The transverse-field Ising model on a 12-site fragment of the face-centred cubic lattice, at Γ = 1.5

With Pauli matrices on 12 sites, H = C − Γ Σ Xᵢ and C = Σ J ZᵢZⱼ over 24 bonds:
J = −1 on 1–2, 1–3, 1–4, 1–5, 2–3, 2–4, 2–6, 3–5, 3–6, 3–7, 4–5, 4–6, 4–8, 5–6, 5–7, 5–8, 6–7, 6–8, 7–9, 7–11, 8–10, 8–12, 9–11, 10–12
Bound the lowest energy E₀.

Bounds are rounded outwards (lower ones down, upper ones up), and the values g(b) are rounded down before they are summed. Errors come from the printed bounds.

C is least, −24, in 2 configurations, such as all up. So −24 − 12×1.5 = −42 ≤ E₀ ≤ −24. Give each site half of its bonds' energy, of size at most ½Σ|J|. Xᵢ anticommutes with that, so E₀ ≥ −4×√(1.5² + 1²) − 2×√(1.5² + 2²) − 4×√(1.5² + 2.5²) − 2×√(1.5² + 3²) ≥ −30.582.

No off-diagonal element is positive, so E₀ ≥ min Hψ/ψ over configurations, for any ψ > 0 (Barta). Take ψ = r^(C/2) with r = 0.723. If flipping site i raises C by 2bᵢ, then Hψ/ψ = Σ g(bᵢ) with g(b) = −b/2 − 1.5×0.723ᵇ, which is at least −3.215 at b = 6, −2.797 at 5, −2.41 at 4, −2.067 at 3, −1.785 at 2, −1.585 at 1, −1.5 at 0, −1.575 at −1, −1.87 at −2, −2.469 at −3, −3.49 at −4, −5.093 at −5, −7.502 at −6. The worst configuration at each value of C:
C | configurations | down spins of the worst | Hψ/ψ
−24 | 2 | {} | 2g(6) + 4g(5) + 2g(4) + 4g(2) ≥ −29.578
−20 | 12 | {9} | 2g(6) + 3g(5) + 2g(4) + g(3) + 2g(2) + g(0) + g(−2) ≥ −28.648
−18 | 4 | {7,9,11} | 2g(5) + 4g(4) + g(3) + 4g(2) + g(−1) ≥ −26.016
−16 | 22 | {1} | g(6) + 2g(5) + g(4) + 2g(3) + 5g(2) + g(−4) ≥ −27.768
−14 | 28 | {7} | 2g(5) + 4g(4) + g(3) + 2g(2) + 2g(0) + g(−5) ≥ −28.964
−12 | 36 | {5} | 2g(4) + 4g(3) + 5g(2) + g(−6) ≥ −29.515
−10 | 88 | {8,9} | g(5) + 4g(4) + 2g(3) + 3g(0) + g(−2) + g(−5) ≥ −28.034
−8 | 146 | {5,9} | 2g(4) + 3g(3) + 3g(2) + g(1) + g(0) + g(−2) + g(−6) ≥ −28.833
−6 | 248 | {1,7} | g(5) + g(4) + g(3) + 4g(2) + g(1) + 2g(0) + g(−4) + g(−5) ≥ −27.582
−4 | 388 | {2,5} | 2g(3) + 5g(2) + 2g(1) + g(0) + g(−4) + g(−6) ≥ −28.721
−2 | 564 | {1,8,9} | g(4) + 2g(3) + 2g(2) + g(1) + 3g(0) + g(−2) + g(−4) + g(−5) ≥ −26.652
0 | 674 | {2,5,9} | g(3) + 3g(2) + 3g(1) + 2g(0) + g(−2) + g(−4) + g(−6) ≥ −28.039
2 | 684 | {3,4,7} | g(3) + 2g(2) + 6g(0) + 2g(−3) + g(−5) ≥ −24.668
4 | 588 | {1,7,8} | 2g(2) + 2g(1) + 5g(0) + g(−4) + 2g(−5) ≥ −27.916
6 | 432 | {3,4,8,9} | g(1) + 7g(0) + g(−2) + 2g(−3) + g(−5) ≥ −23.986
8 | 180 | {1,2,7,8} | 6g(0) + 2g(−1) + 2g(−2) + 2g(−5) ≥ −26.076
So Barta's bound is E₀ ≥ −29.578.

The eigenvector certifies −28.07733 ≤ E₀ ≤ −28.07732. It has mean X ≈ 0.45, and weight ≈ 0.46 on the 2 minima of C. Optimized Barta and Rayleigh bounds, with sizes counted after symmetry, and errors from that upper end relative to the 4.07732 that it gains below −24:
  log ψ ∝ C (1 parameter): −29.553 (36%) and −27.507 (14%)
  a weight per bond (9 parameters): −28.904 (20%) and −27.601 (12%)
  + ZᵢZⱼ at distance 2 (16 parameters): −28.524 (11%) and −27.932 (3.6%)
  + all ZᵢZⱼ (20 parameters): −28.445 (9.0%) and −27.963 (2.8%)
  + any function of each bᵢ (32 parameters, 0.3 s): −28.163 (2.1%) and −28.063 (0.35%)
Minimizing ⟨H⟩ subject only to ⟨O†O⟩ ≥ 0 needs no enumeration. It gives −28.481 (9.9%; 65 moments) with O spanned by 1 and single Paulis, −28.481 (9.9%; 166 moments) with bond ZZ too and −28.096 (0.46%; 1067 moments, 2 s) with all bond strings.

The two simple lower bounds at other fields, each retuned:
Γ | anticommutation ≥ | r | Barta ≥ | E₀ ≤
0.25 | −24.23 | 0.53 | −24.38 | −24.11
1 | −27.23 | 0.67 | −26.92 | −25.82
3 | −43.97 | 0.8293 | −41.75 | −39.61
10 | −122.71 | 0.9484 | −121.41 | −120.67